Order of two Bloch levels at M in a square lattice with plane group p4mm

A particle in the infinite continuum has H = −∇² + V, with

V = −0.3 C₁ + 0.2 C₂ + 0.3 C₃
C₁ = cos x + cos y
C₂ = cos 2x + cos 2y
C₃ = cos 2x cos y + cos x cos 2y

Lengths are in units of a/2π and energies of (2πħ/a)²/2m, for a square of side a. Reciprocal vectors G = (h, j) have integer entries, and |G|² = h² + j².

At Bloch vector k = (1/2, 1/2), sector A is even under (x, y) → (−x, y) and (−y, −x). Sector B is even under (−x, y), and odd under (x, −y). Bound their lowest levels, E_A and E_B, and Δ = E_B − E_A.

Bounds are rounded outwards (lower ones down, upper ones up). Percentages, and bounds on Δ for this V, come from the printed numbers.

Term by term V ≥ −(0.3×2 + 0.2×2 + 0.3×2) = −1.6, and subdividing the cell proves V ≥ v = −0.676.

Sector A has symmetrized waves of kinetic energy 0.5, 2.5, 4.5, …, of which eleven are needed.

function | kinetic energy t | mean square
f₁ = cos(x/2) cos(y/2) | 0.5 | 1/4
f₂ = cos(3x/2) cos(y/2) + cos(x/2) cos(3y/2) | 2.5 | 1/2
f₃ = cos(3x/2) cos(3y/2) | 4.5 | 1/4
f₄ = cos(5x/2) cos(y/2) + cos(x/2) cos(5y/2) | 6.5 | 1/2
f₅ = cos(5x/2) cos(3y/2) + cos(3x/2) cos(5y/2) | 8.5 | 1/2
f₆ = cos(7x/2) cos(y/2) + cos(x/2) cos(7y/2) | 12.5 | 1/2
f₇ = cos(5x/2) cos(5y/2) | 12.5 | 1/4
f₈ = cos(7x/2) cos(3y/2) + cos(3x/2) cos(7y/2) | 14.5 | 1/2
f₉ = cos(7x/2) cos(5y/2) + cos(5x/2) cos(7y/2) | 18.5 | 1/2
f₁₀ = cos(9x/2) cos(y/2) + cos(x/2) cos(9y/2) | 20.5 | 1/2
f₁₁ = cos(9x/2) cos(3y/2) + cos(3x/2) cos(9y/2) | 22.5 | 1/2

C₁f₁ = f₁ + (1/2) f₂
C₂f₁ = (1/2) f₂ + (1/2) f₄
C₃f₁ = (1/4) f₂ + (1/2) f₃ + (1/4) f₄ + (1/4) f₅
Vf₁ = −0.3 f₁ + 0.025 f₂ + 0.15 f₃ + 0.175 f₄ + 0.075 f₅
C₁f₄ = (1/2) f₂ + (1/2) f₄ + (1/2) f₅ + (1/2) f₆
C₂f₄ = f₁ + (1/2) f₅ + f₇ + (1/2) f₁₀
C₃f₄ = (1/2) f₁ + (1/4) f₂ + (1/2) f₃ + (1/4) f₅ + (1/4) f₈ + (1/4) f₉ + (1/4) f₁₀ + (1/4) f₁₁
Vf₄ = 0.35 f₁ − 0.075 f₂ + 0.15 f₃ − 0.15 f₄ + 0.025 f₅ − 0.15 f₆ + 0.2 f₇ + 0.075 f₈ + 0.075 f₉ + 0.175 f₁₀ + 0.075 f₁₁

So f₁ has energy θ = 0.5 − 0.3 = 0.2, and squared couplings (after normalization) w₂ = 0.025²×2 = 0.00125, w₃ = 0.15² = 0.0225, w₄ = 0.175²×2 = 0.06125 and w₅ = 0.075²×2 = 0.01125. Orthogonal to f₁ and f₄, H ≥ t + v ≥ 2.5 − 0.676 = 1.824. So E = 0.1818 is a lower bound if the Schur complement of H − E on f₁ and f₄ is nonnegative. Each other function lowers that by at most the product of its couplings over t + v − E, which leaves 1/4 × [[a, b], [b, c]], with
a = 0.0182 − 0.00125/1.6422 − 0.0225/3.6422 − 0.01125/7.6422 ≥ 0.00978
c = 12.3364 − 0.01125/1.6422 − 0.0225/3.6422 − 0.00125/7.6422 − 0.085/11.6422 − 0.01125/13.6422 − 0.01125/17.6422 − 0.06125/19.6422 − 0.01125/21.6422 ≥ 12.3108
|b| = |0.35 + 0.00375/1.6422 − 0.0225/3.6422 − 0.00375/7.6422| ≤ 0.34562
As a > 0 and ac ≥ b², E_A ≥ 0.1818. From above, f₁ + u f₄ has energy (0.2 + 0.7 u + 12.7 u²)/(1 + 2 u²), and u = −0.028 gives E_A ≤ 0.1901.

Sector B starts at t = 0.5, 2.5, 2.5, …, of which eleven are needed.

function | t | mean square
g₁ = cos(x/2) sin(y/2) | 0.5 | 1/4
g₂ = cos(3x/2) sin(y/2) | 2.5 | 1/4
g₃ = cos(x/2) sin(3y/2) | 2.5 | 1/4
g₄ = cos(3x/2) sin(3y/2) | 4.5 | 1/4
g₅ = cos(5x/2) sin(y/2) | 6.5 | 1/4
g₆ = cos(x/2) sin(5y/2) | 6.5 | 1/4
g₇ = cos(5x/2) sin(3y/2) | 8.5 | 1/4
g₈ = cos(3x/2) sin(5y/2) | 8.5 | 1/4
g₉ = cos(5x/2) sin(5y/2) | 12.5 | 1/4
g₁₀ = cos(x/2) sin(7y/2) | 12.5 | 1/4
g₁₁ = cos(3x/2) sin(7y/2) | 14.5 | 1/4

C₁g₁ = (1/2) g₂ + (1/2) g₃
C₂g₁ = (1/2) g₂ − (1/2) g₃ + (1/2) g₅ + (1/2) g₆
C₃g₁ = −(1/4) g₂ − (1/4) g₃ − (1/4) g₅ + (1/4) g₆ + (1/4) g₇ + (1/4) g₈
Vg₁ = −0.125 g₂ − 0.325 g₃ + 0.025 g₅ + 0.175 g₆ + 0.075 g₇ + 0.075 g₈
C₁g₃ = (1/2) g₁ + (1/2) g₃ + (1/2) g₄ + (1/2) g₆
C₂g₃ = −(1/2) g₁ + (1/2) g₄ + (1/2) g₇ + (1/2) g₁₀
C₃g₃ = −(1/4) g₁ + (1/4) g₅ + (1/4) g₈ + (1/4) g₉ + (1/4) g₁₀ + (1/4) g₁₁
Vg₃ = −0.325 g₁ − 0.15 g₃ − 0.05 g₄ + 0.075 g₅ − 0.15 g₆ + 0.1 g₇ + 0.075 g₈ + 0.075 g₉ + 0.175 g₁₀ + 0.075 g₁₁

Here θ = 0.5, and w₂ = 0.125² = 0.015625, w₃ = 0.325² = 0.105625, w₅ = 0.025² = 0.000625, w₆ = 0.175² = 0.030625, w₇ = 0.075² = 0.005625 and w₈ = 0.075² = 0.005625. Keeping g₁ and g₃, with E = 0.4271 below 2.5 − 0.676:
a = 0.0729 − 0.015625/1.3969 − 0.03125/5.3969 − 0.01125/7.3969 ≥ 0.0544
c = 1.9229 − 0.0025/3.3969 − 0.028125/5.3969 − 0.015625/7.3969 − 0.03625/11.3969 − 0.005625/13.3969 ≥ 1.91123
|b| = |−0.325 + 0.024375/5.3969 − 0.013125/7.3969| ≤ 0.32226
As a > 0 and ac ≥ b², E_B ≥ 0.4271. From above, g₁ + u g₃ has energy (0.5 − 0.65 u + 2.35 u²)/(1 + u²), and u = 0.17 gives E_B ≤ 0.4446.

So far 0.237 ≤ Δ ≤ 0.2628, which already puts A lower. Now let P project on a sector's n functions of least kinetic energy, listed above or not. Ritz's upper bound ignores the rest. Schur's lower bound keeps the couplings to them, but lowers V to −0.676 among them. Aronszajn's lowers W = V + 0.676 ≥ 0 to WP(PWP)⁻¹PW, and also bounds the second level, which Temple's inequality needs.

sector | n | Ritz (upper) | Schur | Aronszajn | Temple | (upper − best lower)/splitting | time
A | 1 | 0.200 | 0.180 | 0.181 | 0.140 | 7.6% | 3 ms
A | 3 | 0.195 | 0.181 | 0.182 | 0.162 | 5.2% | 3 ms
A | 7 | 0.182990 | 0.182976 | 0.182977 | 0.182896 | 0.0052% | 3 ms
A | 16 | 0.18297738 | 0.18297737 | 0.18297737 | 0.18297736 | 4.0×10⁻⁶% | 3 ms
B | 1 | 0.500 | 0.407 | 0.417 | 0.376 | 33% | 4 ms
B | 3 | 0.4378 | 0.4308 | 0.4310 | 0.4164 | 2.7% | 2 ms
B | 8 | 0.43162 | 0.43147 | 0.43147 | 0.43080 | 0.060% | 3 ms
B | 19 | 0.43148453 | 0.43148428 | 0.43148428 | 0.43148144 | 0.00010% | 4 ms

Hence 0.24850690 ≤ Δ ≤ 0.24850716, and A is lower. Among all the levels at this k (uncertified), E_A is band 1 and E_B is shared by bands 2 and 3.

First-order perturbation theory gives Δ = 0.3. Second order gives 0.2 − 0.00125/2 − 0.0225/4 − 0.06125/6 − 0.01125/8 ≈ 0.18214 for A, which is provably too low, by about 0.34% of |Δ|. For B it gives 0.5 − 0.12125/2 − 0.03125/6 − 0.01125/8 ≈ 0.43276, which is provably too high, by about 0.51% of |Δ|.

By Hellmann–Feynman, ⟨C⟩ is a level's slope in that term's amplitude. Every term has mean 0 in g₁. The means in the converged states are uncertified, and the last column is proved.

term | mean in f₁ | in state A | in state B | Δ without the term
C₁ | 1 | 0.98 | 0.23 | [0.0201, 0.0202]
C₂ | 0 | −0.08 | −0.14 | [0.259, 0.260]
C₃ | 0 | −0.08 | −0.13 | [0.268, 0.269]